Quantum Max Cut on a 4-regular graph with 10 vertices and 20 edges

On 10 qubits, hᵢⱼ = (1 − SWAPᵢⱼ)/2 projects on a singlet. Bound the top eigenvalue λ of Σ hᵢⱼ over the 20 edges 1–2, 1–5, 1–8, 1–10, 2–3, 2–4, 2–7, 3–4, 3–8, 3–10, 4–5, 4–6, 5–6, 5–9, 6–7, 6–9, 7–8, 7–10, 8–9, 9–10.

Bounds are rounded outwards (lower ones down, upper ones up). Percentages come from the printed bounds, and the share of λ that the cut achieves is rounded down.

Any state's score bounds λ from below. A maximum cut, {1,3,4,7,9} | {2,5,6,8,10}, misses 3–4, 5–6, and scores 18/2 as a product state. Singlets on the matching 1–10, 2–7, 3–8, 4–6, 5–9 leave 1/4 on the other edges, and score 5 + 15/4 = 8.75.

From above, a star of d edges has Σh ≤ (d+1)/2, so the positive parts of 2⟨h⟩ − 1 form a fractional matching. Its dual, yᵢ + yⱼ ≥ 1 with y = 1/2 on every vertex, gives λ ≤ (20 + 5)/2 = 12.5.

Squares of Hermitian operators are nonnegative, and expand by h² = h and {hᵢⱼ, hᵢₖ} = (hᵢⱼ + hᵢₖ − hⱼₖ)/2. Images are under the 4 symmetries generated by (8 10) and (1 7)(5 6).
  (6 − 3(h₁,₂ + h₁,₅) − 2(h₁,₈ + h₁,₁₀))² = 36 − 16.5(h₁,₂ + h₁,₅) − 12(h₁,₈ + h₁,₁₀) − 4.5h₂,₅ − 3(h₂,₈ + h₂,₁₀ + h₅,₈ + h₅,₁₀) − 2h₈,₁₀, weight 19, 2 images
  (7 − 2h₂,₃ − h₃,₄ − 4(h₃,₈ + h₃,₁₀))² = 49 − 15h₂,₃ − 8(h₃,₄ + h₈,₁₀) − 26(h₃,₈ + h₃,₁₀) − h₂,₄ − 4(h₂,₈ + h₂,₁₀) − 2(h₄,₈ + h₄,₁₀), weight 7
  (4 − 2(h₂,₄ + h₄,₅ + h₄,₆) − h₃,₄)² = 16 − 7(h₂,₄ + h₄,₅ + h₄,₆) − 4h₃,₄ − (h₂,₃ + h₃,₅ + h₃,₆) − 2(h₂,₅ + h₂,₆ + h₅,₆), weight 16
  (9 − 3(h₁,₈ + h₇,₈ + h₈,₉) − 5h₃,₈)² = 81 − 28.5(h₁,₈ + h₇,₈ + h₈,₉) − 42.5h₃,₈ − 7.5(h₁,₃ + h₃,₇ + h₃,₉) − 4.5(h₁,₇ + h₁,₉ + h₇,₉), weight 3, 2 images
  (6 − 3(h₅,₉ + h₆,₉) − 2(h₈,₉ + h₉,₁₀))² = 36 − 16.5(h₅,₉ + h₆,₉) − 12(h₈,₉ + h₉,₁₀) − 4.5h₅,₆ − 3(h₅,₈ + h₅,₁₀ + h₆,₈ + h₆,₁₀) − 2h₈,₁₀, weight 19
  (3 − 2(h₂,₃ + h₂,₄ + h₃,₄))² = 9 − 6(h₂,₃ + h₂,₄ + h₃,₄), weight 32
  (3 − 2(h₄,₅ + h₄,₆ + h₅,₆))² = 9 − 6(h₄,₅ + h₄,₆ + h₅,₆), weight 33
The weighted sum is ≥ 0, with constant 2×19×36 + 7×49 + 16×16 + 2×3×81 + 19×36 + 32×9 + 33×9 = 3722. Dropping non-edges, each coefficient of −h should reach 313:
  1–2, 2–7: 19×16.5 = 313.5
  1–5, 6–7: 19×16.5 = 313.5
  1–8, 1–10, 7–8, 7–10: 19×12 + 3×28.5 = 313.5
  2–3: 7×15 + 16×1 + 32×6 = 313
  2–4: 7×1 + 16×7 + 32×6 = 311, short by 2
  3–4: 7×8 + 16×4 + 32×6 = 312, short by 1
  3–8, 3–10: 7×26 + 3×42.5 = 309.5, short by 3.5 each
  4–5, 4–6: 16×7 + 33×6 = 310, short by 3 each
  5–6: 16×2 + 19×4.5 + 33×6 = 315.5
  5–9, 6–9: 19×16.5 = 313.5
  8–9, 9–10: 3×28.5 + 19×12 = 313.5
Since h ≤ 1, λ ≤ (3722 + 16)/313 < 11.9425.

Diagonalization certifies 11.32014 ≤ λ ≤ 11.32015. Measured from the lower end, the stars are 10% off and these squares 5.5%. At level k of a hierarchy, a semidefinite program finds the best sum of squares of degree-k polynomials in Paulis or swaps:
  Pauli level 1 (25 moments): λ ≤ 17.0001, 50% off
  swap level 1 (269 moments): λ ≤ 11.4073, 0.77% off
  Pauli level 2 (269 moments, 0.2 s): λ ≤ 11.3496, 0.26% off
  swap level 1 plus products of two edges (1155 moments, 2 s): λ ≤ 11.32015, <0.001% off

Uncertified ⟨h⟩ at swap level 1 (in brackets, the top eigenstate), for one edge of each symmetry class: 0.62 (0.61) on 1–2, 0.65 (0.63) on 1–5, 0.59 (0.60) on 1–8, 0.60 (0.62) on 2–3, 0.59 (0.58) on 2–4, 0.15 (0.10) on 3–4, 0.68 (0.67) on 3–8, 0.68 (0.68) on 4–5, 0.07 (0.03) on 5–6, 0.62 (0.62) on 5–9, 0.59 (0.58) on 8–9.

Total spin 5 scores 0. For each lower total spin S, the top eigenvalue, and its bound from swap level 1 with ⟨hS²⟩ = S(S+1)⟨h⟩ imposed:
  S = 4, irrep [9,1], dimension 10 − 1 = 9: 3.740; bound 3.740
  S = 3, irrep [8,2], dimension 45 − 10 = 35: 6.739; bound 6.846
  S = 2, irrep [7,3], dimension 120 − 45 = 75: 9.029; bound 9.177
  S = 1, irrep [6,4], dimension 210 − 120 = 90: 10.548; bound 10.689
  S = 0, irrep [5,5], dimension 252 − 210 = 42: 11.320; bound 11.402
Only S = 0 has a bound reaching λ.

By the printed squares alone, the cut achieves 9/11.9425 ≥ 75.3% of λ.